Order of two Bloch levels at Z in a tetragonal lattice with space group P4̄2₁m

A particle in the infinite continuum has H = −∇² + V, with

V = 0.8 C₁ + 0.6 C₂ − 0.5 C₃ + 1.5 C₄
C₁ = cos z
C₂ = cos x cos y
C₃ = cos x sin z − cos y sin z
C₄ = sin x sin y sin z

The coordinates are the phases bᵢ·r of the cell's reciprocal basis, so ∇² = ∂x² + ∂y² + 1.5∂z², with energies in units of ħ²b₁²/2m. Reciprocal vectors G = (h, j, l) have integer entries, and |G|² = h² + j² + 1.5l².

At Bloch vector k = (0, 0, 1/2), sector A is even under (x, y, z) → (−y + π, −x + π, z), and odd under (−x + π, y + π, −z). Sector B is even under (−y + π, −x + π, z) and (−x + π, y + π, −z). Bound their lowest levels, E_A and E_B, and Δ = E_B − E_A.

Bounds are rounded outwards (lower ones down, upper ones up). Percentages and bounds on Δ come from the printed numbers.

Term by term V ≥ −(0.8×1 + 0.6×1 + 0.5×2 + 1.5×1) = −3.9, and subdividing the cell proves V ≥ v = −1.97.

Sector A has symmetrized waves of kinetic energy 0.375, 1.375, 2.375, …, of which 14 are needed.

function | kinetic energy t | mean square
f₁ = sin(z/2) | 0.375 | 1/2
f₂ = cos x cos(z/2) − cos y cos(z/2) | 1.375 | 1/2
f₃ = sin x sin y cos(z/2) | 2.375 | 1/8
f₄ = cos x cos y sin(z/2) | 2.375 | 1/8
f₅ = sin(3z/2) | 3.375 | 1/2
f₆ = cos 2x sin(z/2) + cos 2y sin(z/2) | 4.375 | 1/2
f₇ = cos x cos(3z/2) − cos y cos(3z/2) | 4.375 | 1/2
f₈ = sin 2x sin y sin(z/2) − sin x sin 2y sin(z/2) | 5.375 | 1/4
f₉ = sin x sin y cos(3z/2) | 5.375 | 1/8
f₁₀ = cos 2x sin(3z/2) + cos 2y sin(3z/2) | 7.375 | 1/2
f₁₁ = sin 2x sin 2y cos(z/2) | 8.375 | 1/8
f₁₂ = cos 2x cos 2y sin(z/2) | 8.375 | 1/8
f₁₃ = sin 2x sin y sin(3z/2) − sin x sin 2y sin(3z/2) | 8.375 | 1/4
f₁₄ = cos 2x cos 2y sin(3z/2) | 11.375 | 1/8

C₁f₁ = −(1/2) f₁ + (1/2) f₅
C₂f₁ = f₄
C₃f₁ = (1/2) f₂ − (1/2) f₇
C₄f₁ = (1/2) f₃ − (1/2) f₉
Vf₁ = −0.4 f₁ − 0.25 f₂ + 0.75 f₃ + 0.6 f₄ + 0.4 f₅ + 0.25 f₇ − 0.75 f₉
C₁f₃ = (1/2) f₃ + (1/2) f₉
C₂f₃ = (1/4) f₁₁
C₃f₃ = (1/4) f₈ + (1/4) f₁₃
C₄f₃ = (1/8) f₁ + (1/8) f₅ − (1/8) f₆ − (1/8) f₁₀ + (1/8) f₁₂ + (1/8) f₁₄
Vf₃ = 0.1875 f₁ + 0.4 f₃ + 0.1875 f₅ − 0.1875 f₆ − 0.125 f₈ + 0.4 f₉ − 0.1875 f₁₀ + 0.15 f₁₁ + 0.1875 f₁₂ − 0.125 f₁₃ + 0.1875 f₁₄

So f₁ has energy θ = 0.375 − 0.4 = −0.025, and squared couplings (after normalization) w₂ = 0.25² = 0.0625, w₃ = 0.75²/4 = 0.140625, w₄ = 0.6²/4 = 0.09, w₅ = 0.4² = 0.16, w₇ = 0.25² = 0.0625 and w₉ = 0.75²/4 = 0.140625. Orthogonal to f₁ and f₃, H ≥ t + v ≥ 1.375 − 1.97 = −0.595. So E = −0.731 is a lower bound if the Schur complement of H − E on f₁ and f₃ is nonnegative. Each other function lowers that by at most the product of its couplings over t + v − E, which leaves 1/2 × [[a, b], [b, c]], with
a = 0.706 − 0.0625/0.136 − 0.09/1.136 − 0.16/2.136 − 0.0625/3.136 − 0.140625/4.136 ≥ 0.0383
c = 0.8765 − (9/256)/2.136 − (9/256)/3.136 − 0.0478125/4.136 − (9/256)/6.136 − (569/25600)/7.136 − (9/1024)/10.136 ≥ 0.8275
|b| = |0.1875 − 0.075/2.136 + 0.075/4.136| ≤ 0.1706
As a > 0 and ac ≥ b², E_A ≥ −0.731. From above, f₁ + u f₃ has energy (−0.025 + 0.375 u + 0.69375 u²)/(1 + 0.25 u²), and u = −0.26 gives E_A ≤ −0.074.

Sector B starts at t = 0.375, 1.375, 2.375, …, of which 14 are needed.

function | t | mean square
g₁ = cos(z/2) | 0.375 | 1/2
g₂ = cos x sin(z/2) − cos y sin(z/2) | 1.375 | 1/2
g₃ = cos x cos y cos(z/2) | 2.375 | 1/8
g₄ = sin x sin y sin(z/2) | 2.375 | 1/8
g₅ = cos(3z/2) | 3.375 | 1/2
g₆ = cos 2x cos(z/2) + cos 2y cos(z/2) | 4.375 | 1/2
g₇ = cos x sin(3z/2) − cos y sin(3z/2) | 4.375 | 1/2
g₈ = sin 2x sin y cos(z/2) − sin x sin 2y cos(z/2) | 5.375 | 1/4
g₉ = sin x sin y sin(3z/2) | 5.375 | 1/8
g₁₀ = cos 2x cos(3z/2) + cos 2y cos(3z/2) | 7.375 | 1/2
g₁₁ = cos 2x cos 2y cos(z/2) | 8.375 | 1/8
g₁₂ = sin 2x sin 2y sin(z/2) | 8.375 | 1/8
g₁₃ = sin 2x sin y cos(3z/2) − sin x sin 2y cos(3z/2) | 8.375 | 1/4
g₁₄ = cos 2x cos 2y cos(3z/2) | 11.375 | 1/8

C₁g₁ = (1/2) g₁ + (1/2) g₅
C₂g₁ = g₃
C₃g₁ = (1/2) g₂ + (1/2) g₇
C₄g₁ = (1/2) g₄ + (1/2) g₉
Vg₁ = 0.4 g₁ − 0.25 g₂ + 0.6 g₃ + 0.75 g₄ + 0.4 g₅ − 0.25 g₇ + 0.75 g₉
C₁g₄ = −(1/2) g₄ + (1/2) g₉
C₂g₄ = (1/4) g₁₂
C₃g₄ = (1/4) g₈ − (1/4) g₁₃
C₄g₄ = (1/8) g₁ − (1/8) g₅ − (1/8) g₆ + (1/8) g₁₀ + (1/8) g₁₁ − (1/8) g₁₄
Vg₄ = 0.1875 g₁ − 0.4 g₄ − 0.1875 g₅ − 0.1875 g₆ − 0.125 g₈ + 0.4 g₉ + 0.1875 g₁₀ + 0.1875 g₁₁ + 0.15 g₁₂ + 0.125 g₁₃ − 0.1875 g₁₄

Here θ = 0.375 + 0.4 = 0.775, and w₂ = 0.25² = 0.0625, w₃ = 0.6²/4 = 0.09, w₄ = 0.75²/4 = 0.140625, w₅ = 0.4² = 0.16, w₇ = 0.25² = 0.0625 and w₉ = 0.75²/4 = 0.140625. Keeping g₁ and g₄, with E = −0.66 below 1.375 − 1.97:
a = 1.435 − 0.0625/0.065 − 0.09/1.065 − 0.16/2.065 − 0.0625/3.065 − 0.140625/4.065 ≥ 0.256
c = 0.65875 − (9/256)/2.065 − (9/256)/3.065 − 0.0478125/4.065 − (9/256)/6.065 − (569/25600)/7.065 − (9/1024)/10.065 ≥ 0.608
|b| = |0.1875 + 0.075/2.065 − 0.075/4.065| ≤ 0.206
As a > 0 and ac ≥ b², E_B ≥ −0.66. From above, g₁ + u g₄ has energy (0.775 + 0.375 u + 0.49375 u²)/(1 + 0.25 u²), and u = −0.57 gives E_B ≤ 0.67.

So far −0.586 ≤ Δ ≤ 1.401, which leaves the order open. Now let P project on a sector's n functions of least kinetic energy, listed above or not. Ritz's upper bound ignores the rest. Schur's lower bound keeps the couplings to them, but lowers V to −1.97 among them. Aronszajn's lowers W = V + 1.97 ≥ 0 to WP(PWP)⁻¹PW, and also bounds the second level, which Temple's inequality needs.

sector | n | Ritz (upper) | Schur | Aronszajn | Temple | (upper − best lower)/splitting | time
A | 1 | −0.02 | −0.76 | −0.68 | no bound | 135% | 6 ms
A | 4 | −0.16 | −0.32 | −0.30 | −0.50 | 29% | 5 ms
A | 11 | −0.2508 | −0.2540 | −0.2539 | −0.2665 | 0.63% | 6 ms
A | 25 | −0.25320 | −0.25339 | −0.25338 | −0.25468 | 0.037% | 7 ms
A | 56 | −0.2533608 | −0.2533621 | −0.2533621 | −0.2533774 | 0.00027% | 12 ms
B | 1 | 0.78 | −0.66 | −0.62 | no bound | 286% | 5 ms
B | 4 | 0.37 | 0.10 | 0.14 | −1.06 | 47% | 5 ms
B | 11 | 0.245 | 0.232 | 0.233 | 0.103 | 2.5% | 6 ms
B | 25 | 0.23547 | 0.23528 | 0.23529 | 0.23165 | 0.037% | 7 ms
B | 56 | 0.2353153 | 0.2353122 | 0.2353122 | 0.2352022 | 0.00063% | 12 ms

Hence 0.4886730 ≤ Δ ≤ 0.4886774, and A is lower. Among all the levels at this k (uncertified), E_A is band 1 and E_B is band 2.

First-order perturbation theory gives Δ = 0.8. Second order gives −0.025 − 0.0625/1 − 0.230625/2 − 0.16/3 − 0.0625/4 − 0.140625/5 ≈ −0.300 for A, which is provably too low, by about 9.5% of |Δ|. For B it gives 0.775 − 0.0625/1 − 0.230625/2 − 0.16/3 − 0.0625/4 − 0.140625/5 ≈ 0.500, which is provably too high, by about 54% of |Δ|.

Against E_A ≈ −0.253362 (from a more precise calculation), at n = 11 the Ritz value, −0.250869, is 0.002493 too high and the Schur bound, −0.253949, is 0.000587 too low. The omitted part of the state has mean kinetic energy 9.3 and mean potential −0.3 (uncertified), where the bound assumes −1.97. Giving every omitted function the least of their kinetic energies, 7.375, makes the Schur bound −0.255132, which multiplies its error by 3.0. Using the floor −3.9 instead makes the Schur bound −0.255058, which multiplies its error by 2.9.